Gap of an XYZ ferromagnet at its factorizing field on the triangular lattice with a site on every edge

Spins ½ sit on the triangular lattice with a site on every edge (each corner site has 6 neighbours; each edge site has 2 neighbours). H sums a term h over the bonds: P + 2Q, where P projects on |↑↑⟩ − 2|↓↓⟩ and Q on the singlet. Bound the least nonzero level Δ in the limit of large tori.

All bounds are rounded outwards (lower ones down, upper ones up). The percentage width comes from the printed bounds.

In Pauli matrices, h = 3/4 − (7/10)XX′ − (3/10)YY′ − (1/4)ZZ′ − (3/20)(Z + Z′). The two uniform products of |↑⟩ ± (√2/2)|↓⟩ have zero energy, and overlap by 1/3 per site.

Upper bounds. Call one ground state's spin 0 and the orthogonal spin 1. Then h gives 01 the energy 7/5 and 11 the energy 1/5, with amplitude −3/5 for 01 ↔ 10 and −√2/5 for 01 ↔ 11. Waves of a few flips become orthogonal to both ground states on large tori. One flip spread evenly over all sites costs 3 × 4/5 = 12/5. The normalized uniform waves of one flip on corner sites, one flip on edge sites and two on bonds have the matrix [[42/5,−6√3/5,−2√3/5], [−6√3/5,14/5,−2/5], [−2√3/5,−2/5,43/5]], whose lowest level gives Δ ≤ 2.06. The best one-flip Bloch wave found gives Δ ≤ 2.12. Bloch waves of all configurations within 1, 2 moves of one flip (10, 46 per cell, 0.06 s) give 2.06, 2.05, and 98.3% of the best one's weight is on single flips. Allowing up to 5 moves gains nothing in the first 3 digits.

Lower bounds come from H² ≥ γH. In H², products of disjoint bonds are ≥ 0, and adjacent ones obey {h,h′} ≥ −c(h + h′), with c set by the worse parity sector of three spins:
on ↓↑↑, ↑↓↑, ↑↑↓, ↓↓↓: h + h′ = [[6,−5,0,−2], [−5,10,−5,0], [0,−5,6,−2], [−2,0,−2,8]]/5, {h,h′} = [[10,−30,29,−18], [−30,50,−30,20], [29,−30,10,−18], [−18,20,−18,32]]/25, c = 19/30
Also h ≤ h² ≤ 2h. So each bond is left with γ = 1 − 6 × 19/30 ≈ −2.8, which proves nothing.

Knabe's argument squares the star of bonds at each site, which counts each adjacent pair once and each h² twice. The star of 6 at corner sites has gap ≥ 1.02 and the star of 2 at edge sites has gap (21 − √161)/10 ≥ 0.831. Then each bond is left with γ = 1.02 + 0.831 − 2 ≈ −0.15, which proves nothing.
The hexagons of bonds have gap ≥ 1.169. Square each instead, with weight 1/2 so that no product is overcounted, correct the count of h², and pay c for the adjacent pairs left over. Then each bond is left with γ = 1 × 1.169 − 4 × 19/30 ≈ −1.4, which proves nothing.

A semidefinite program instead splits H² − γH, sharing out its nearby products and each P and Q among clusters so that every cluster's operator is ≥ 0:
clusters added | shapes so far | unknown weights | Δ ≥ | seconds
three connected sites | 2 | 4 | fails (≈ −2.0) | 0.01
a site with its neighbours and all their mutual bonds | 3 | 7 | 0.661 | 0.09
loops of 6 sites | 4 | 13 | 0.995 | 0.2
all connected sets of 4 | 7 | 34 | 1.13 | 0.2
all connected sets of 5 | 19 | 147 | 1.29 | 0.6
Without the products of disjoint bonds, the last row would give 0.669.

So 1.29 ≤ Δ ≤ 2.05, a width of 37% of the upper bound.